A spin glass with local fields on the square bilayer, repeating every 24 sites

The infinite square bilayer consists of the integer points (x, y, z) with z = 0 or 1, with metric R² = x² + y² + z². Spins σ = ±1 have H = −Σ J σσ′ − Σ η σ, with bonds on the pairs at R² = 1. The couplings have periods (4,0,0) and (0,3,0). A cell's sites are a (0,0,0), b (1,0,0), c (2,0,0), d (3,0,0), e (0,1,0), f (1,1,0), g (2,1,0), h (3,1,0), i (0,2,0), j (1,2,0), k (2,2,0), l (3,2,0), m (0,0,1), n (1,0,1), o (2,0,1), p (3,0,1), q (0,1,1), r (1,1,1), s (2,1,1), t (3,1,1), u (0,2,1), v (1,2,1), w (2,2,1), x (3,2,1). Two letters name a bond, which may cross into the next cell. Unless listed, J = 1 and η = 0.

Sample 1: J = −1 on ad, bc, dl, eh, fj, fr, ht, op, os, st; η = −1 on e; η = 1 on d, f, k; η = −2 on b, h, n, p, x; η = 2 on t.
Sample 2: J = −1 on ad, ae, ck, dl, eh, gs, ij, mp, rv; η = −1 on f; η = 1 on k, q; η = −2 on l, m, v.
Sample 3: J = −1 on ck, ht, il, iu, jv, no, nr, os; η = −1 on a, o; η = 1 on i, j; η = −2 on g, k.
Sample 4: J = −1 on am, bn, co, gs, jk, op, qr, vw; η = 1 on j, k; η = −2 on o; η = 2 on u, v.

Bound each sample's ground-state energy per cell, E₀, over all configurations of the infinite lattice.

Per cell, E = −S + 2W, where S is the sum of the strengths |J| and |η|, and W is that sum over the broken (positive) terms. A loop with a negative product of J, or a path [a…b] with a negative product of J and its two end fields, must break one of these terms. If such loops and paths are weighted so that those through each term add to at most its strength, their total weight is at most W. Those tried here repeat no letter, paths have at most 6 terms, and loops must close in the infinite lattice.

Sample 1 has S = 76. Its shortest candidates have 3 terms ([bf], [dh], [dp], [ef], [eh], [pt], [tx]), and the best weights give W ≥ 5. Breaking eh, pt, tx, d, f in every cell (a single letter is a field) would pay for these, but gives adpm no break. Allowing up to 4, 5, 6 terms (45, 113, 504 candidates) gives 13, 41/3, 14.
The certificate puts weight 1 on [bf], [dh], [pt], adpm, cdlk; 1/2 on [eh], [tx], cgso, efji, efrq, ehli, fgkj, fgsr, nosr, opxw, stxw, [bjk], [eqt], [nop], [bcgh], [kwvn], bcowvn, hliuqt. So E₀ ≥ −76 + 2·14 = −48.
Setting σ = +1 only on d, t breaks bc, cd, dh, dp, eh, fj, fr, op, os, pt, qt, tx, f, k, so W = 14 and E₀ = −48. The shortest loops and paths proved 36% of W.

Sample 2 has S = 69. Its shortest candidates have 3 terms ([kl], [mq]), and the best weights give W ≥ 2. Breaking kl, mq in every cell would pay for these, but gives abfe no break. Allowing up to 4, 5, 6 terms (31, 51, 279 candidates) gives 10, 10, 11.
The certificate puts weight 1 on [kl], [mq], abfe, bckj, ehtq, gkws, ijvu, mpxu, [frv], dlxwop, [lhdam]. So E₀ ≥ −69 + 2·11 = −47.
Setting σ = −1 on the whole cell breaks ad, ae, ck, dl, eh, gs, ij, mp, rv, k, q, so W = 11 and E₀ = −47. The shortest loops and paths proved 18% of W. A ground state can break terms with spare strength only at zero density, and here these are ai, bn, cd, cg, co, ei, fg, fj, gh, il, mn, no, nr, nv, os, pt, qr, qu, rs, st, tx, vw, v.

Sample 3 has S = 68. Its shortest candidates have 3 terms ([ai], [jk]), and the best weights give W ≥ 2. Breaking ai, jk in every cell would pay for these, but gives bfrn no break. Allowing up to 4 terms (32 candidates) gives 10.
The certificate puts weight 1 on adli, eiuq, fjvr, hlxt, mnrq, nowv, opts, [abj], [gck], [ijk]. So E₀ ≥ −68 + 2·10 = −48.
Setting σ = −1 on the whole cell breaks ck, ht, il, iu, jv, no, nr, os, i, j, so W = 10 and E₀ = −48. The shortest loops and paths proved 20% of W.

Sample 4 has S = 68. Its shortest candidate has 3 terms ([jk]), and the best weights give W ≥ 1. Breaking jk in every cell would pay for it, but gives aeqm no break. Allowing up to 4, 5 terms (23, 38 candidates) gives 8, 9.
The certificate puts weight 1 on [jk], adpm, bjvn, ckwo, fgsr, opts, qrvu, [onmu], [uxwv]. So E₀ ≥ −68 + 2·9 = −50.
Setting σ = −1 only on o breaks am, bn, gs, jk, no, os, ow, qr, vw, so W = 9 and E₀ = −50. The shortest loops and paths proved 11% of W.

All this took 0.6 s, with the cell's loops and paths already listed.